Free energy of the spin-½ Ising antiferromagnet in a tilted field on the trilayer square lattice at T = 2

The infinite trilayer square lattice has sites A, B and C in each cell (x,y). The bonds are A–A(1,0), A–A(0,1), A–B, B–B(1,0), B–B(0,1), B–C, C–C(1,0), C–C(0,1) and their translates, where a bare letter means cell 0. Each site has Pauli matrices X, Y, Z, and H is the sum of ZᵢZⱼ over bonds and −2 Xᵢ − 2 Zᵢ over sites. Bound f = −T ln tr e^(−H/T) per site.

Bounds are rounded outwards (lower ones down, upper ones up). Gaps and their scale Δ come from the printed numbers, and Δ is rounded up.

Cover the lattice with copies of a tile of N sites. The product of their Gibbs states gives Nf ≤ −T ln tr e^(−H_tile/T) + ⟨cut bonds⟩ (Gibbs–Bogoliubov). For a lower bound, put bonds related by H's symmetries in one class, and divide each coupling in the tile by the share of its class that the tiles keep. H is then the mean of that tiling's symmetric images, and as f is concave in H, Nf is at least the scaled tile's free energy.

The tile 1 = A, 2 = B, 3 = C has these levels.
−7.864, −4.187, −2√2, −2.373, 1.560, 2√2, 3.128, 9.735
With them unrounded, the trace is e^(3.9320) + e^(2.093) + e^(1.414) + e^(1.186) + e^(−0.78) + … ≈ 67.430, and the cut bonds add 1.2653, so f ≤ −2.3856. It lacks a class of bond, and so gives no lower bound.

These are the bounds from the most compact tiles found, with times that leave out that search.
N | bonds kept | f ≥ | f ≤ | time
3 | 2 of 8 | – | −2.3856 | 0.01 s
6 | 7 of 16 | −3.4833 | −2.5939 | 0.02 s
9 | 12 of 24 | −3.4347 | −2.6266 | 0.3 s

Now order the sites by y, then x, then letter. Give each a shield, a few earlier sites, and let h be its bonds to earlier sites plus its field. By strong subadditivity, f is at least the mean over sites of ⟨h⟩ − T[S(site and shield) − S(shield)]. Each term alone is at least −T ln λmax(R), where R is e^(−h/T) traced over the site.
A has the earlier neighbours A(−1,0), A(0,−1), and R has eigenvalues 3.086, 4.356 (×2), 9.463. Its shield then grows by B(−1,0), B(0,−1).
B has the earlier neighbours A, B(−1,0), B(0,−1), and R has eigenvalues 3.386 (×4), 6.231 (×3), 14.84. Its shield then grows by C(−1,0).
C has the earlier neighbours B, C(−1,0), C(0,−1), and R has eigenvalues 3.386 (×4), 6.231 (×3), 14.84. Its shield then grows by C(1,−1).
So −(2/3) ln(9.463 × 14.84 × 14.84) gives f ≥ −5.10. The Markov entropy decomposition instead minimizes that mean over density matrices that agree wherever their images under H's symmetries overlap, with shields grown to k sites. Its gap to the best tiling's f ≤ −2.6266 is given relative to Δ = 1.80, the most that the best lower bound lets f lie below −T ln 2.
k | unknown averages | f ≥ | gap/Δ | time
2 | 154 | −3.2967 | 37% | 0.2 s
3 | 228 | −3.2084 | 32% | 0.4 s
4 | 955 | −3.1764 | 31% | 5 s

These are some uncertified averages in the density matrices that attain those bounds.
average | k = 2 | k = 3 | k = 4
⟨ZZ⟩ on A, A(1,0) | −0.611 | −0.624 | −0.624
⟨ZZ⟩ on A, B | −0.640 | −0.643 | −0.677
⟨ZZ⟩ on B, B(1,0) | −0.669 | −0.676 | −0.709
⟨X⟩ on A | 0.448 | 0.470 | 0.474
⟨Z⟩ on A | 0.121 | 0.116 | 0.113
⟨X⟩ on B | 0.388 | 0.424 | 0.409
⟨Z⟩ on B | 0.096 | 0.088 | 0.075
⟨ZZ⟩ on A, B(−1,0) | 0.819 | 0.685 | 0.681
⟨ZZ⟩ on A(−1,0), A(0,−1) | 0.803 | 0.777 | 0.656

With translations as the only lattice symmetry, k = 3 gives −3.2528. For comparison, the high-temperature series −T ln 2 − (16/3)T⁻¹ + (32/3)T⁻² − (359/9)T⁻³ is no bound. It is set beside the bounds on f here.
T | k = 3 ≥ | tiles ≤ | series
8 | −6.207 | −6.008 | −6.123
4 | −3.922 | −3.564 | −4.063
2 | −3.209 | −2.626 | −6.372
1 | −3.115 | −2.373 | −35.249
1/2 | −3.113 | −2.329 | −287.458